Order of two Bloch levels at Y in an orthorhombic lattice with space group Pmm2

A particle in the infinite continuum has H = −∇² + V, with

V = −0.1 C₁ − 0.2 C₂ − 0.2 C₃ + 0.1 C₄
C₁ = cos y
C₂ = cos z
C₃ = cos x cos y
C₄ = cos x sin z

The coordinates are the phases bᵢ·r of the cell's reciprocal basis, so ∇² = ∂x² + 0.75∂y² + 1.25∂z², with energies in units of ħ²b₁²/2m. Reciprocal vectors G = (h, j, l) have integer entries, and |G|² = h² + 0.75j² + 1.25l².

At Bloch vector k = (0, 1/2, 0), sector A is even under (x, y, z) → (−x, y, z) and (−x, −y, z). Sector B is even under (−x, y, z), and odd under (−x, −y, z). Bound their lowest levels, E_A and E_B, and Δ = E_B − E_A.

Bounds are rounded outwards (lower ones down, upper ones up). Percentages, and bounds on Δ for this V, come from the printed numbers.

Term by term V ≥ −(0.1×1 + 0.2×1 + 0.2×1 + 0.1×1) = −0.6, and subdividing the cell proves V ≥ v = −0.524.

Sector A has symmetrized waves of kinetic energy 0.1875, 1.1875, 1.4375, …, of which eleven are needed.

function | kinetic energy t | mean square
f₁ = cos(y/2) | 0.1875 | 1/2
f₂ = cos x cos(y/2) | 1.1875 | 1/4
f₃ = cos(y/2) cos z | 1.4375 | 1/4
f₄ = cos(3y/2) | 1.6875 | 1/2
f₅ = cos x cos(y/2) cos z | 2.4375 | 1/8
f₆ = cos x cos(y/2) sin z | 2.4375 | 1/8
f₇ = cos x cos(3y/2) | 2.6875 | 1/4
f₈ = cos(3y/2) cos z | 2.9375 | 1/4
f₉ = cos x cos(3y/2) cos z | 3.9375 | 1/8
f₁₀ = cos(y/2) cos 2z | 5.1875 | 1/4
f₁₁ = cos x cos(y/2) sin 2z | 6.1875 | 1/8

C₁f₁ = (1/2) f₁ + (1/2) f₄
C₂f₁ = f₃
C₃f₁ = (1/2) f₂ + (1/2) f₇
C₄f₁ = f₆
Vf₁ = −0.05 f₁ − 0.1 f₂ − 0.2 f₃ − 0.05 f₄ + 0.1 f₆ − 0.1 f₇
C₁f₃ = (1/2) f₃ + (1/2) f₈
C₂f₃ = (1/2) f₁ + (1/2) f₁₀
C₃f₃ = (1/2) f₅ + (1/2) f₉
C₄f₃ = (1/2) f₁₁
Vf₃ = −0.1 f₁ − 0.05 f₃ − 0.1 f₅ − 0.05 f₈ − 0.1 f₉ − 0.1 f₁₀ + 0.05 f₁₁

So f₁ has energy θ = 0.1875 − 0.05 = 0.1375, and squared couplings (after normalization) w₂ = 0.1²/2 = 0.005, w₃ = 0.2²/2 = 0.02, w₄ = 0.05² = 0.0025, w₆ = 0.1²/4 = 0.0025 and w₇ = 0.1²/2 = 0.005. Orthogonal to f₁ and f₃, H ≥ t + v ≥ 1.1875 − 0.524 = 0.6635. So E = 0.1066 is a lower bound if the Schur complement of H − E on f₁ and f₃ is nonnegative. Each other function lowers that by at most the product of its couplings over t + v − E, which leaves 1/2 × [[a, b], [b, c]], with
a = 0.0309 − 0.005/0.5569 − 0.0025/1.0569 − 0.0025/1.8069 − 0.005/2.0569 ≥ 0.01574
c = 0.64045 − 0.0025/1.8069 − 0.00125/2.3069 − 0.0025/3.3069 − 0.005/4.5569 − 0.000625/5.5569 ≥ 0.63655
b = −0.1
As a > 0 and ac ≥ b², E_A ≥ 0.1066. From above, f₁ + u f₃ has energy (0.1375 − 0.2 u + 0.69375 u²)/(1 + 0.5 u²), and u = 0.16 gives E_A ≤ 0.1218.

Sector B starts at t = 0.1875, 1.1875, 1.4375, …, of which eleven are needed.

function | t | mean square
g₁ = sin(y/2) | 0.1875 | 1/2
g₂ = cos x sin(y/2) | 1.1875 | 1/4
g₃ = sin(y/2) cos z | 1.4375 | 1/4
g₄ = sin(3y/2) | 1.6875 | 1/2
g₅ = cos x sin(y/2) sin z | 2.4375 | 1/8
g₆ = cos x sin(y/2) cos z | 2.4375 | 1/8
g₇ = cos x sin(3y/2) | 2.6875 | 1/4
g₈ = sin(3y/2) cos z | 2.9375 | 1/4
g₉ = cos x sin(3y/2) cos z | 3.9375 | 1/8
g₁₀ = sin(y/2) cos 2z | 5.1875 | 1/4
g₁₁ = cos x sin(y/2) sin 2z | 6.1875 | 1/8

C₁g₁ = −(1/2) g₁ + (1/2) g₄
C₂g₁ = g₃
C₃g₁ = −(1/2) g₂ + (1/2) g₇
C₄g₁ = g₅
Vg₁ = 0.05 g₁ + 0.1 g₂ − 0.2 g₃ − 0.05 g₄ + 0.1 g₅ − 0.1 g₇
C₁g₃ = −(1/2) g₃ + (1/2) g₈
C₂g₃ = (1/2) g₁ + (1/2) g₁₀
C₃g₃ = −(1/2) g₆ + (1/2) g₉
C₄g₃ = (1/2) g₁₁
Vg₃ = −0.1 g₁ + 0.05 g₃ + 0.1 g₆ − 0.05 g₈ − 0.1 g₉ − 0.1 g₁₀ + 0.05 g₁₁

Here θ = 0.1875 + 0.05 = 0.2375, and w₂ = 0.1²/2 = 0.005, w₃ = 0.2²/2 = 0.02, w₄ = 0.05² = 0.0025, w₅ = 0.1²/4 = 0.0025 and w₇ = 0.1²/2 = 0.005. Keeping g₁ and g₃, with E = 0.2043 below 1.1875 − 0.524:
a = 0.0332 − 0.005/0.4592 − 0.0025/0.9592 − 0.0025/1.7092 − 0.005/1.9592 ≥ 0.01569
c = 0.6416 − 0.0025/1.7092 − 0.00125/2.2092 − 0.0025/3.2092 − 0.005/4.4592 − 0.000625/5.4592 ≥ 0.63755
b = −0.1
As a > 0 and ac ≥ b², E_B ≥ 0.2043. From above, g₁ + u g₃ has energy (0.2375 − 0.2 u + 0.74375 u²)/(1 + 0.5 u²), and u = 0.16 gives E_B ≤ 0.2218.

So far 0.0825 ≤ Δ ≤ 0.1152, which already puts A lower. Now let P project on a sector's n functions of least kinetic energy, listed above or not. Ritz's upper bound ignores the rest. Schur's lower bound keeps the couplings to them, but lowers V to −0.524 among them. Aronszajn's lowers W = V + 0.524 ≥ 0 to WP(PWP)⁻¹PW, and also bounds the second level, which Temple's inequality needs.

sector | n | Ritz (upper) | Schur | Aronszajn | Temple | (upper − best lower)/splitting | time
A | 1 | 0.138 | 0.097 | 0.100 | 0.072 | 38% | 5 ms
A | 4 | 0.1169 | 0.1097 | 0.1100 | 0.1049 | 6.8% | 5 ms
A | 10 | 0.111578 | 0.111475 | 0.111478 | 0.111173 | 0.099% | 5 ms
A | 22 | 0.1114946 | 0.1114864 | 0.1114864 | 0.1114477 | 0.0081% | 6 ms
A | 51 | 0.11148703 | 0.11148701 | 0.11148701 | 0.11148695 | 2.0×10⁻⁵% | 9 ms
B | 1 | 0.238 | 0.192 | 0.195 | 0.158 | 43% | 4 ms
B | 4 | 0.2169 | 0.2107 | 0.2108 | 0.2063 | 6.0% | 4 ms
B | 10 | 0.212434 | 0.212341 | 0.212343 | 0.212070 | 0.090% | 5 ms
B | 22 | 0.2123604 | 0.2123523 | 0.2123523 | 0.2123147 | 0.0080% | 6 ms
B | 51 | 0.21235307 | 0.21235306 | 0.21235306 | 0.21235299 | 9.9×10⁻⁶% | 10 ms

Hence 0.10086603 ≤ Δ ≤ 0.10086606, and A is lower. Among all the levels at this k (uncertified), E_A is band 1 and E_B is band 2.

First-order perturbation theory gives Δ = 0.1. Second order gives 0.1375 − 0.005/1 − 0.02/1.25 − 0.0025/1.5 − 0.0025/2.25 − 0.005/2.5 ≈ 0.11172 for A, which is provably too high, by about 0.23% of |Δ|. For B it gives 0.2375 − 0.005/1 − 0.02/1.25 − 0.0025/1.5 − 0.0025/2.25 − 0.005/2.5 ≈ 0.21172, which is provably too low, by about 0.63% of |Δ|.

By Hellmann–Feynman, ⟨C⟩ is a level's slope in that term's amplitude. The means in the converged states are uncertified, and the last column is proved.

term | mean in f₁ | in state A | in g₁ | in state B | Δ without the term
C₁ | 1/2 | 0.54 | −1/2 | −0.47 | [−0.000001, 0.000001]
C₂ | 0 | 0.16 | 0 | 0.16 | [0.100, 0.101]
C₃ | 0 | 0.07 | 0 | 0.06 | [0.0998, 0.0999]
C₄ | 0 | −0.02 | 0 | −0.02 | [0.100, 0.101]